Relaxation rate of a birth–death process with pairwise autocatalysis

A count n = 0, 1, 2, … rises by one at rate b(n) = 16 + n + 0.1n(n − 1) (inflow + division + pairwise autocatalysis) and falls by one at rate d(n) = 2n(n − 1) + 6n/(n + 2) (pairwise competition + Michaelis–Menten removal). Bound the generator's gap Δ, with no cut-off on n.

Bounds are rounded outwards (lower ones down, upper ones up), and the constant B in Hardy's inequality is rounded up. Percentages come from the printed bounds.

For any observable f, the differences f(n+1) − f(n) decay under a tridiagonal matrix whose row n is −d(n), a(n) = b(n) + d(n+1), −b(n+1). Constants drop out, so its lowest level is Δ. A positive trial vector with successive ratios v(n) gives Chen's Barta-type bound Δ ≥ inf κ(n), κ = a(n) − d(n)/v(n−1) − b(n+1)v(n).
With v = 1, κ = (19n³ + 90n² + 89n + 30)/[5(n + 2)(n + 3)], and runs 1, 3.8, 7.2, 10.8, 507/35, 255/14, …. Its least value is at n = 0, so Δ ≥ 1.

From π(n+1)/π(n) = b(n)/d(n+1), the equilibrium π runs 0.0128, 0.1022, 0.2483, 0.2897, 0.2028, 0.0971, 0.0346, 0.0098, 0.0023, …, with median 3. Hardy's inequality gives Δ ≥ 1/(4B), where B is the largest product of a tail's probability and the resistance Σ1/(πb) between it and the median. From the unrounded π, the largest on each side are 0.115 × 0.797 for n ≤ 1 and 0.347 × 0.176 for n ≥ 4. So Δ ≥ 1/(4 × 0.0917) ≥ 2.72.

To force κ ≥ x, take p(n) = b(n+1)v(n) from the pivots p(n) = a(n) − x − b(n)d(n)/p(n−1):
n | b | d | a | p at x = 9.1, rounded down | at 9.2, up
0 | 16 | 0 | 18 | 8.9 | 8.8
1 | 17 | 2 | 24 | 11.07 | 10.94
2 | 18.2 | 7 | 33.8 | 13.19 | 12.96
3 | 19.6 | 15.6 | 47.6 | 15.31 | 14.81
4 | 21.2 | 28 | 2292/35 | 17.61 | 16.21
5 | 23 | 310/7 | 87.5 | 20.55 | 15.47
6 | 25 | 64.5 | 341/3 | 26.09 | 0.2327
7 | 27.2 | 266/3 | 144 | 42.46 | −10229
8 | 29.6 | 116.8 | 9818/55 | – | –
As p(7) ≥ b(8), continue with v = 1. Then κ(8 + j) − 9.1 ≥ (38j³ + 1001j² + 8443j + 22450)/[10(j + 10)(j + 11)] ≥ 0, so Δ ≥ 9.1. The pivot −10229 shows that a finite block has a level at or below 9.2, so Δ ≤ 9.2.

The same two tests, with x optimized:
pivots kept | tail v | Δ ≥ | Δ ≤ | width over the best upper bound | seconds
2 | 1 | 3.46 | 14.5 | 121% | 0.1
3 | 1 | 5.88 | 12.3 | 70% | 0.1
5 | 1 | 8.64 | 9.82 | 13% | 0.1
6 | 1 | 9.00 | 9.38 | 4.2% | 0.1
8 | 1 | 9.1213 | 9.143 | 0.24% | 0.1
9 | 1 | 9.12559 | 9.1298 | 0.046% | 0.1
11 | 1 | 9.12642 | 9.12653 | 0.0012% | 0.1

So 9.12642 ≤ Δ ≤ 9.12653, a width of 0.0012% of the upper bound. Hardy reaches 30% of that bound, and v = 1 reaches 11%. The test function n has ⟨b⟩/Var n ≈ 19.89/1.905, about 1.14 times that bound (uncertified).